Which solvable potential comes closest to a sum of two powers in two dimensions?

In the continuum in two dimensions, H = −∇² + V(r) (ħ = 1, mass ½), with V(r) = √r − 4/√r. With n radial nodes, bound the levels (n = 0, m = 0), (n = 1, m = 0), (n = 0, |m| = 2) and (n = 1, |m| = 1) by pointwise comparison with solvable potentials. Errors, in brackets, are relative to the kinetic energy.

Bounds are rounded outwards (lower ones down, upper ones up). Errors and the gap come from the printed numbers.

Let U be V plus the centrifugal term. If U − W ≥ c everywhere, min–max puts each level above c plus W's level, and U − W ≤ c puts it below. Each c is proved in interval arithmetic, for rounded parameters. Only some of the forms tried are listed. On each side the last is the best, leaving aside any that barely improves on a simpler one. Errors are measured from the middle of the node count's interval.

For n = 0, m = 0, U = √r − 4/√r − 0.25/r², and a validated node count gives −3.278 < E < −3.277, with a kinetic energy near 1.63.
- The Coulomb form, W = s(s − 1)/r² − b/r, has the level −b²/(2n + 2s)². With s = 0.5 and b = 1.34: W = −0.25/r² − 1.34/r and U − W ≥ −2.347, tightest at r ≈ 0.37. Adding −(1.34/1)² ≈ −1.796 gives E ≥ −4.15 (54%).
- From below, the search found no gain from moving s away from 0.5 in the Coulomb form.
- The trigonometric Rosen–Morse form, W = s(s − 1)α²/sin²(αr) − bα cot(αr), has the level −b²/(2n + 2s)² + α²(n + s)² inside a wall at π/α. With α = 0.68, s = 1 and b = 2.52: W = −1.7136 cot(0.68r) and U − W ≤ −1.095, tightest at r ≈ 1.7. Adding 0.68² − (2.52/2)² ≈ −1.125 gives E ≤ −2.22 (65%).
The gap is 118%. This is how far the two best curves lie from U:
r | 0.092 | 0.28 | 0.63 | 1.2 | 1.9
probability inside r | 2% | 15% | 50% | 86% | 98%
Coulomb, below | 4.03 | 0.10 | 0.23 | 0.91 | 1.53
trigonometric Rosen–Morse, above | 13.97 | 0.23 | 0.03 | 0.02 | 0.01

For n = 1, m = 0, U = √r − 4/√r − 0.25/r², and a validated node count gives −0.320 < E < −0.319, with a kinetic energy near 1.12.
- Coulomb, with s = 0.5 and b = 3.2: W = −0.25/r² − 3.2/r and U − W ≥ 0.088, tightest at r ≈ 1.4. Adding −(3.2/3)² ≈ −1.138 gives E ≥ −1.05 (65%).
- The oscillator form, W = s(s − 1)/r² + b²r², has the level b(4n + 2s + 1). With s = 0.5 and b = 0.335: W = −0.25/r² + 0.112225r² and U − W ≤ −1.587, tightest at r ≈ 3.0. Adding 0.335·6 ≈ 2.010 gives E ≤ 0.43 (67%).
- Trigonometric Rosen–Morse, with α = 0.47, s = 1 and b = 2.76: W = −1.2972 cot(0.47r) and U − W ≤ −0.382, tightest at r ≈ 0.32 and 3.4. Adding 0.94² − (2.76/4)² ≈ 0.408 gives E ≤ 0.03 (31%).

For n = 0, |m| = 2, U = √r − 4/√r + 3.75/r², and a validated node count gives 0.2021 < E < 0.2022, with a kinetic energy near 1.04.
- Coulomb, with s = 2.5 and b = 5.07: W = 3.75/r² − 5.07/r and U − W ≥ 1.079, tightest at r ≈ 2.5. Adding −(5.07/5)² ≈ −1.028 gives E ≥ 0.05 (15%).
- The Pöschl–Teller form, W = α²s(s − 1)/sinh²(αr) − α²b(b + 1) sech²(αr), has the level −α²(b − s − 2n)² if b > s + 2n. With α = 0.3, s = 2.03 and b = 4.99: W = 0.188181/sinh²(0.3r) − 2.690109 sech²(0.3r) and U − W ≥ 0.9649, tightest at r ≈ 1.6 and 3.5. Adding −(0.3·2.96)² ≈ −0.7885 gives E ≥ 0.176 (2.5%).
- Oscillator, with s = 2.5 and b = 0.335: W = 3.75/r² + 0.112225r² and U − W ≤ −1.587, tightest at r ≈ 3.0. Adding 0.335·6 ≈ 2.010 gives E ≤ 0.43 (22%).
- Trigonometric Rosen–Morse, with α = 0.29, s = 2.91 and b = 5.4: W = 0.46743621/sin²(0.29r) − 1.566 cot(0.29r) and U − W ≤ 0.3639, tightest at r ≈ 1.5 and 3.6. Adding 0.8439² − (5.4/5.82)² ≈ −0.1487 gives E ≤ 0.216 (1.3%).

For n = 1, |m| = 1, U = √r − 4/√r + 0.75/r², and a validated node count gives 0.5027 < E < 0.5028, with a kinetic energy near 1.05.
- Coulomb, with s = 1.5 and b = 5.07: W = 0.75/r² − 5.07/r and U − W ≥ 1.079, tightest at r ≈ 2.5. Adding −(5.07/5)² ≈ −1.028 gives E ≥ 0.05 (43%).
- Pöschl–Teller, with α = 0.36, s = 1.14 and b = 4.91: W = 0.02068416/sinh²(0.36r) − 3.76074576 sech²(0.36r) and U − W ≥ 0.798, tightest at r ≈ 0.71 and 4.0. Adding −(0.36·1.77)² ≈ −0.406 gives E ≥ 0.39 (11%).
- Oscillator, with s = 1.5 and b = 0.251: W = 0.75/r² + 0.063001r² and U − W ≤ −1.007, tightest at r ≈ 4.0. Adding 0.251·8 ≈ 2.008 gives E ≤ 1.01 (48%).
- Trigonometric Rosen–Morse, with α = 0.32, s = 1.9 and b = 4.43: W = 0.175104/sin²(0.32r) − 1.4176 cot(0.32r) and U − W ≤ 0.2831, tightest at r ≈ 0.81 and 4.3. Adding 0.928² − (4.43/5.8)² ≈ 0.2778 gives E ≤ 0.561 (5.5%).

By these comparisons, the step from (n = 1, m = 0) up to (n = 0, |m| = 2) is between 0.1 and 1.3, which proves their order.